Ground-state bootstrap of a Kerr oscillator with one- and two-photon driving

A bosonic mode a has, with no cut-off on the number of quanta,
  H = 0.25a†³a³ − 0.5a†²a² + 0.25(a† + a) + 0.25(a†² + a²).
Bound its lowest eigenvalue E₀ on both sides.

Bounds, including derived ones, are rounded outwards (lower ones down, upper ones up). Widths and growth factors come from the printed numbers, and keep two significant digits.

Means are taken in a ground state, averaged over complex conjugation, so they are real. The equation of motion is
  [a, H] = 0.75a†²a³ − a†a² + 0.5a† + 0.25
For y(m, n) = ⟨a†ᵐaⁿ⟩, stationarity is the recursion
  0.75(m − n) y(m + 2, n + 2) + 0.25(m − n)(3m + 3n − 7) y(m + 1, n + 1) − 0.5n y(m + 1, n − 1) + 0.25(m − n)(m² + mn + n² − 5m − 5n + 4) y(m, n) + 0.5m y(m − 1, n + 1) − 0.25n y(m, n − 1) + 0.25m y(m − 1, n) − 0.25n(n − 1) y(m, n − 2) + 0.25m(m − 1) y(m − 2, n) = 0
Some of its first cases, as ⟨[O, H]⟩ = 0, are
  O = a: 0.75⟨a†²a³⟩ − ⟨a†a²⟩ + 0.5⟨a⟩ + 0.25 = 0
  O = a²: 1.5⟨a†²a⁴⟩ − 0.5⟨a†a³⟩ − ⟨a²⟩ + ⟨a†a⟩ + 0.5⟨a⟩ + 0.5 = 0
  O = a†a²: 0.75⟨a†³a⁴⟩ + 0.5⟨a†²a³⟩ − 0.5⟨a³⟩ − 0.25⟨a²⟩ + 0.5⟨a†a⟩ + 0.5⟨a⟩ = 0
  O = a³: 2.25⟨a†²a⁵⟩ + 1.5⟨a†a⁴⟩ − 1.5⟨a³⟩ + 1.5⟨a†a²⟩ + 0.75⟨a²⟩ + 1.5⟨a⟩ = 0
No operator lowers the ground energy, so ⟨O†[H, O]⟩ ≥ 0:
  O = a: −0.75⟨a†³a³⟩ + ⟨a†²a²⟩ − 0.5⟨a²⟩ − 0.25⟨a⟩ ≥ 0
  O = a†: 0.75⟨a†³a³⟩ + 1.25⟨a†²a²⟩ + 0.5⟨a²⟩ − 2⟨a†a⟩ + 0.25⟨a⟩ ≥ 0
  O = a†a: −⟨a²⟩ − 0.25⟨a⟩ ≥ 0
  O = a²: −1.5⟨a†⁴a⁴⟩ + 0.5⟨a†³a³⟩ − ⟨a†a³⟩ + ⟨a†²a²⟩ − 0.5⟨a†a²⟩ − 0.5⟨a²⟩ ≥ 0
  O = a†²: 1.5⟨a†⁴a⁴⟩ + 11.5⟨a†³a³⟩ + ⟨a†a³⟩ + 14⟨a†²a²⟩ + 0.5⟨a†a²⟩ + 2.5⟨a²⟩ − 7⟨a†a⟩ + ⟨a⟩ − 2 ≥ 0

For a short certificate, H equals −2.2 + v†Gv, where the positive pivots of G's Gaussian elimination show that it is a sum of squares:
  v = (a†a², a†²a, a†a, a, a†, 1), G = [0.1363, 0, −0.00481, −0.20909, 0.0891, 0.0957; 0, 0.1137, 0.00481, −0.0891, −0.3789, −0.0841; −0.00481, 0.00481, 0.08488, −0.00001, −0.0164, −0.256; −0.20909, −0.0891, −0.00001, 0.39332, 0.1609, −0.0691; 0.0891, −0.3789, −0.0164, 0.1609, 1.322, 0.3355; 0.0957, −0.0841, −0.256, −0.0691, 0.3355, 0.878], pivots ≈ 0.14, 0.11, 0.085, 0.0026, 7.6×10⁻⁴, 0.014
So E₀ ≥ −2.2.

By themselves, squares O†O with O above degree 3 add nothing, since their leading terms can't cancel. They count in the rows that impose both ⟨O†O⟩ ≥ 0 and ⟨O†[H, O]⟩ ≥ 0. The table has the least and greatest ⟨H⟩ that the constraints allow, for all O up to a degree, from exactly checked semidefinite duals. The width between them is relative to 0.876, the best upper bound's gain over the best coherent state, whose energy is about −1.130.

constraints | free moments | lower | upper | width | seconds
squares only | 15 | −2.035 | none | — | 0.02
both, degree 3 | 17 | −2.022 | −0.937 | 1.2 | 0.06
both, degree 4 | 22 | −2.0082 | −1.591 | 0.48 | 0.09
both, degree 5 | 27 | −2.005902043 | −2.0058980 | 4.6×10⁻⁶ | 0.2
both, degree 6 | 32 | −2.005902043 | −2.005902042 | 1.1×10⁻⁹ | 0.4

A trial state with 70 oscillator states gives E₀ ≤ −2.005902042. With constraints left out at degree 5, and a looser tolerance that alone can cost up to 9×10⁻⁹, each bound's distance from the opposite end of the best interval, [−2.005902043, −2.005902042], grows by the factor in brackets:

restriction | lower | upper
O above degree 3 only annihilates | −2.0101 (×4.2×10⁶) | −1.094 (×2.3×10⁵)
O above degree 3 has at most one creation operator | −2.0092 (×3.3×10⁶) | −1.373 (×1.6×10⁵)
⟨O†[H, O]⟩ ≥ 0 only to degree 4, stationarity kept | −2.005902047 (×5.0) | −1.773 (×58000)
⟨O†O⟩ only to degree 4 | −2.00676 (×8.6×10⁵) | −1.810 (×48000)

With ⟨H⟩ at most the trial state's energy, the constraints bound other means, beside uncertified values.

mean of | certified at degree 5 | an optimum with squares only
a†a | [2.84197, 2.84198] | 2.82
a†²a² | [5.65782, 5.65783] | 5.57
a† + a | [−0.95238, −0.95237] | −0.89
a†² + a² | [−2.17958, −2.17957] | −2.36

The best coherent state, rounded to a = −0.3 − 1.3i, gives E₀ ≤ −1.124. On the Fock states |1⟩, |2⟩, |3⟩, |4⟩, |5⟩,
  H = [0, 0.25√2, 0.25√6, 0, 0; 0.25√2, −1, 0.25√3, 0.5√3, 0; 0.25√6, 0.25√3, −1.5, 0.5, 0.5√5; 0, 0.5√3, 0.5, 0, 0.25√5; 0, 0, 0.5√5, 0.25√5, 5],
and the vector (−0.26, −0.26, 1, −0.09, −0.15) gives E₀ ≤ −1.990. The ratio ⟨a†²a²⟩/⟨a†a⟩² is in [0.7004, 0.7006], so the number distribution is narrower than Poisson's.